Frustration among ten commuting Pauli strings on six qubits

Each site has a spin ½ with Pauli matrices X, Y, Z, and a string is a product of these. Using the relations among its commuting terms, find the lowest eigenvalue E₀ of
  (a) H = −Y₁X₂ + X₅Z₆ − Y₁Y₄X₅ + Y₁Y₄Z₆ − X₂Y₄Z₆ − Y₃Y₄X₅ + X₄Y₅Y₆ − X₄Z₅X₆ + Y₁X₂X₅Z₆ − Y₃Z₄Y₅X₆
  (b) H = −3Y₁Y₃ − Y₂Y₃ − 3Z₅X₆ + 2Y₁X₄X₆ − Y₂X₄Z₅ + 3Y₂X₄X₆ − 2Y₃X₄Z₅ − 3Z₄Y₅Z₆ + 2Z₁Z₂X₃Z₄ − 2Y₂Y₄Y₅Y₆
  (c) H = −3Y₁Y₂ + Y₂Y₃ + Z₅Z₆ + 3Y₁Y₄Z₅ − 2Y₁Y₄Z₆ − 2Y₂Y₄Z₅ + Y₂Y₄Z₆ + 2Y₁Y₃Z₅Z₆ + Y₂X₄Y₅X₆ − 3Y₃X₄X₅Y₆
  (d) H = −2Y₁Y₂ − Y₁Y₃ + 2Y₂Y₃ − 3Z₅X₆ + Y₁Y₄Z₅ − 3Y₂Y₄Z₅ + 2Y₂Y₄X₆ − Y₃Y₄Z₅ − 2Y₃Y₄X₆ + Z₁Z₂X₃Z₄

(a) Give each string the sign that H favours: g₁ = Y₁X₂, g₂ = −X₅Z₆, g₃ = Y₁Y₄X₅, g₄ = −Y₁Y₄Z₆, g₅ = X₂Y₄Z₆, g₆ = Y₃Y₄X₅, g₇ = −X₄Y₅Y₆, g₈ = X₄Z₅X₆, g₉ = −Y₁X₂X₅Z₆, g₁₀ = Y₃Z₄Y₅X₆. With the projectors uₖ = (1 − gₖ)/2,
  H = −10 + 2u₁ + 2u₂ + 2u₃ + 2u₄ + 2u₅ + 2u₆ + 2u₇ + 2u₈ + 2u₉ + 2u₁₀.

Where a product is −1, at least one factor is −1. Among the frustrated products are
  g₃g₅g₉ = (Y₁X₂X₅Z₆)(−Y₁X₂X₅Z₆) = −1, so u₃ + u₅ + u₉ ≥ 1
  g₆g₈g₁₀ = (−Y₃Z₄Y₅X₆)(Y₃Z₄Y₅X₆) = −1, so u₆ + u₈ + u₁₀ ≥ 1
With weights 2 and 2 they add up to 2u₃ + 2u₅ + 2u₆ + 2u₈ + 2u₉ + 2u₁₀ ≥ 4. No coefficient exceeds H's, so E₀ ≥ −10 + 4 = −6.

The strings g₁, g₂, g₃, g₆ and g₇ are independent, so some state has g₁ = g₂ = g₃ = g₆ = g₇ = 1. In it
  g₄ = g₂g₃ = 1
  g₅ = −g₁g₂g₃ = −1
  g₈ = g₂g₇ = 1
  g₉ = g₁g₂ = 1
  g₁₀ = −g₂g₆g₇ = −1
It pays for g₅ and g₁₀, and has energy −10 + 2 + 2 = −6. The bounds meet, so E₀ = −6.

(b) Let g₁ = Y₁Y₃, g₂ = Y₂Y₃, g₃ = Z₅X₆, g₄ = −Y₁X₄X₆, g₅ = Y₂X₄Z₅, g₆ = −Y₂X₄X₆, g₇ = Y₃X₄Z₅, g₈ = Z₄Y₅Z₆, g₉ = −Z₁Z₂X₃Z₄, g₁₀ = Y₂Y₄Y₅Y₆. Then
  H = −22 + 6u₁ + 2u₂ + 6u₃ + 4u₄ + 2u₅ + 6u₆ + 4u₇ + 6u₈ + 4u₉ + 4u₁₀.

Among the frustrated products are
  g₃g₅g₆ = (Y₂X₄X₆)(−Y₂X₄X₆) = −1, so u₃ + u₅ + u₆ ≥ 1
  g₁g₃g₄g₇ = (Y₁Y₃Z₅X₆)(−Y₁X₄X₆)(Y₃X₄Z₅) = (−Y₃X₄Z₅)(Y₃X₄Z₅) = −1, so u₁ + u₃ + u₄ + u₇ ≥ 1
With weights 2 and 4 they add up to 4u₁ + 6u₃ + 4u₄ + 2u₅ + 2u₆ + 4u₇ ≥ 6, so E₀ ≥ −22 + 6 = −16.

The strings g₁, g₂, g₃, g₄, g₈ and g₉ are independent, so some state has g₁ = g₂ = g₃ = g₄ = g₈ = g₉ = 1. In it
  g₅ = −g₁g₂g₃g₄ = −1
  g₆ = g₁g₂g₄ = 1
  g₇ = −g₁g₃g₄ = −1
  g₁₀ = g₁g₂g₄g₈ = 1
It pays for g₅ and g₇, and has energy −22 + 2 + 4 = −16. The bounds meet, so E₀ = −16.

(c) Let g₁ = Y₁Y₂, g₂ = −Y₂Y₃, g₃ = −Z₅Z₆, g₄ = −Y₁Y₄Z₅, g₅ = Y₁Y₄Z₆, g₆ = Y₂Y₄Z₅, g₇ = −Y₂Y₄Z₆, g₈ = −Y₁Y₃Z₅Z₆, g₉ = −Y₂X₄Y₅X₆, g₁₀ = Y₃X₄X₅Y₆. Then
  H = −19 + 6u₁ + 2u₂ + 2u₃ + 6u₄ + 4u₅ + 4u₆ + 2u₇ + 4u₈ + 2u₉ + 6u₁₀.

Among the frustrated products are
  g₁g₄g₆ = (−Y₂Y₄Z₅)(Y₂Y₄Z₅) = −1, so u₁ + u₄ + u₆ ≥ 1
  g₁g₅g₇ = (Y₂Y₄Z₆)(−Y₂Y₄Z₆) = −1, so u₁ + u₅ + u₇ ≥ 1
  g₂g₃g₉g₁₀ = (Y₂Y₃Z₅Z₆)(−Y₂X₄Y₅X₆)(Y₃X₄X₅Y₆) = (−Y₃X₄X₅Y₆)(Y₃X₄X₅Y₆) = −1, so u₂ + u₃ + u₉ + u₁₀ ≥ 1
With weights 4, 2 and 2 they add up to 6u₁ + 2u₂ + 2u₃ + 4u₄ + 2u₅ + 4u₆ + 2u₇ + 2u₉ + 2u₁₀ ≥ 8, so E₀ ≥ −19 + 8 = −11.

The strings g₁, g₂, g₃, g₄ and g₉ are independent, so some state has g₁ = g₃ = g₄ = g₉ = 1, g₂ = −1. In it
  g₅ = g₃g₄ = 1
  g₆ = −g₁g₄ = −1
  g₇ = −g₁g₃g₄ = −1
  g₈ = −g₁g₂g₃ = 1
  g₁₀ = −g₂g₃g₉ = 1
It pays for g₂, g₆ and g₇, and has energy −19 + 2 + 4 + 2 = −11. The bounds meet, so E₀ = −11.

(d) Let g₁ = Y₁Y₂, g₂ = Y₁Y₃, g₃ = −Y₂Y₃, g₄ = Z₅X₆, g₅ = −Y₁Y₄Z₅, g₆ = Y₂Y₄Z₅, g₇ = −Y₂Y₄X₆, g₈ = Y₃Y₄Z₅, g₉ = Y₃Y₄X₆, g₁₀ = −Z₁Z₂X₃Z₄. Then
  H = −18 + 4u₁ + 2u₂ + 4u₃ + 6u₄ + 2u₅ + 6u₆ + 4u₇ + 2u₈ + 4u₉ + 2u₁₀.

Among the frustrated products are
  g₁g₂g₃ = (Y₂Y₃)(−Y₂Y₃) = −1, so u₁ + u₂ + u₃ ≥ 1
  g₃g₆g₈ = (−Y₃Y₄Z₅)(Y₃Y₄Z₅) = −1, so u₃ + u₆ + u₈ ≥ 1
  g₄g₆g₇ = (Y₂Y₄X₆)(−Y₂Y₄X₆) = −1, so u₄ + u₆ + u₇ ≥ 1
With weights 2, 2 and 4 they add up to 2u₁ + 2u₂ + 4u₃ + 4u₄ + 6u₆ + 4u₇ + 2u₈ ≥ 8, so E₀ ≥ −18 + 8 = −10.

The strings g₁, g₂, g₄, g₅ and g₁₀ are independent, so some state has g₁ = g₄ = g₅ = g₁₀ = 1, g₂ = −1. In it
  g₃ = −g₁g₂ = 1
  g₆ = −g₁g₅ = −1
  g₇ = g₁g₄g₅ = 1
  g₈ = −g₂g₅ = 1
  g₉ = −g₂g₄g₅ = 1
It pays for g₂ and g₆, and has energy −18 + 2 + 6 = −10. The bounds meet, so E₀ = −10.